Checking a proposed bound for the cluster model in a field on an open chain of four sites

Each site has a spin ½ with Pauli matrices X, Y, Z, and a string is a product of these. A bound on the lowest eigenvalue E₀ is claimed by adding the numbered lines. Is the proof sound, and is the claim true?
  (a) H = −3X₁Z₂ − 3Z₁X₂Z₃ − 3Z₂X₃Z₄ − 3Z₃X₄ − Y₁ − 2Y₂ − 2Y₃ − Y₄
    (1) −Y₁ − 3X₁Z₂ ≥ −√10, as these anticommute
    (2) −2Y₂ − 3Z₁X₂Z₃ ≥ −3, as when one string is ±1 the rest have mean 0
    (3) −2Y₃ − 3Z₃X₄ ≥ −3, as when one string is ±1 the rest have mean 0
    (4) −3Z₂X₃Z₄ − Y₄ ≥ −3, as when one string is ±1 the rest have mean 0
    Claim: E₀ ≥ −9 − √10
  (b) H = −X₁Z₂ − Z₁X₂Z₃ − Z₂X₃Z₄ − Z₃X₄ − Y₁ − Y₂ − Y₃ − Y₄
    (1) −Y₁ − X₁Z₂ ≥ −√2, as these anticommute
    (2) −Y₂ − Z₁X₂Z₃ ≥ −√2, as these anticommute
    (3) −Y₃ − Z₃X₄ ≥ −√2, as these anticommute
    (4) −Z₂X₃Z₄ − Y₄ ≥ −√2, as these anticommute
    Claim: E₀ ≥ −4√2

Proved bounds are rounded outwards (lower ones down, upper ones up). Percentages come from the rounded numbers as printed.

(a) Line by line:
(1) (−Y₁ − 3X₁Z₂)² = 10, so the minimum is −√10.
(2) (−2Y₂ − 3Z₁X₂Z₃)² = 13, so the minimum is −√13, not −3. It is reached where no one string is ±1.
(3) (−2Y₃ − 3Z₃X₄)² = 13, so the minimum is −√13, not −3. It is reached where no one string is ±1.
(4) (−3Z₂X₃Z₄ − Y₄)² = 10, so the minimum is −√10, not −3. It is reached where no one string is ±1.
The left sides add up to H. With lines (2), (3) and (4) corrected, the argument proves only E₀ ≥ −√10 − √13 − √13 − √10 = −2√10 − 2√13 ≥ −13.5357, against the claimed −9 − √10 ≈ −12.1623.

For an upper bound, start from the state with X₁Z₂ = Z₁X₂Z₃ = Z₃X₄ = Z₂X₃Z₄ = 1. With c = cos θ and s = sin θ, U = exp(iθG/2) has U†PU = cP + i·sPG if P anticommutes with G. Apply U in turn for
  G = X₁X₂, c₁ = 40/41, s₁ = 9/41
  G = X₃X₄, c₂ = 40/41, s₂ = 9/41
Only products of the fixed strings have nonzero means in the starting state, so ⟨X₁Z₂⟩ = c₁ = 40/41, ⟨Z₁X₂Z₃⟩ = ⟨Z₂X₃Z₄⟩ = c₁c₂ = 1600/1681, ⟨Z₃X₄⟩ = c₂ = 40/41, ⟨Y₁⟩ = ⟨Y₄⟩ = 0, ⟨Y₂⟩ = s₁ = 9/41, ⟨Y₃⟩ = s₂ = 9/41. This gives ⟨H⟩ = −3·(40/41) − 3·(1600/1681) − 3·(1600/1681) − 3·(40/41) − 2·(9/41) − 2·(9/41) ≤ −12.4425. That is below the claimed bound, so the claim is false.

Hence −13.5357 ≤ E₀ ≤ −12.4425, a gap of 8.8% of the trial energy's depth below the spectrum's mean (at 0). Numerically (uncertified) E₀ ≈ −12.6426, so the lower bound has 82% of the slack.

(b) Line by line:
(1) (−Y₁ − X₁Z₂)² = 2, so the minimum is −√2.
(2) (−Y₂ − Z₁X₂Z₃)² = 2, so the minimum is −√2.
(3) (−Y₃ − Z₃X₄)² = 2, so the minimum is −√2.
(4) (−Z₂X₃Z₄ − Y₄)² = 2, so the minimum is −√2.
The left sides add up to H. So the proof is sound, and E₀ ≥ −4√2 ≥ −5.6569.

For an upper bound, start from the state with Y₁ = Y₂ = Y₃ = Y₄ = 1. Apply U in turn for
  G = Z₃Z₄, c₁ = 15/17, s₁ = 8/17
  G = Z₁Z₂, c₂ = 15/17, s₂ = 8/17
  G = X₂X₃Z₄, c₃ = 24/25, s₃ = −7/25
  G = X₁X₂Z₃, c₄ = 24/25, s₄ = −7/25
Then ⟨X₁Z₂⟩ = s₂c₃c₄ = 4608/10625, ⟨Z₁X₂Z₃⟩ = −c₂s₄ = 21/85, ⟨Z₂X₃Z₄⟩ = −c₂s₃ = 21/85, ⟨Z₃X₄⟩ = s₁ = 8/17, ⟨Y₁⟩ = c₂c₄ = 72/85, ⟨Y₂⟩ = c₂c₃c₄ = 1728/2125, ⟨Y₃⟩ = c₁c₃c₄ = 1728/2125, ⟨Y₄⟩ = c₁c₃ = 72/85. This gives ⟨H⟩ = −4608/10625 − 21/85 − 21/85 − 8/17 − 72/85 − 1728/2125 − 1728/2125 − 72/85 ≤ −4.7188.

Hence −5.6569 ≤ E₀ ≤ −4.7188, a gap of 20% of the trial energy's depth below the spectrum's mean (at 0). Numerically E₀ ≈ −5.0487, so the lower bound has 65% of the slack.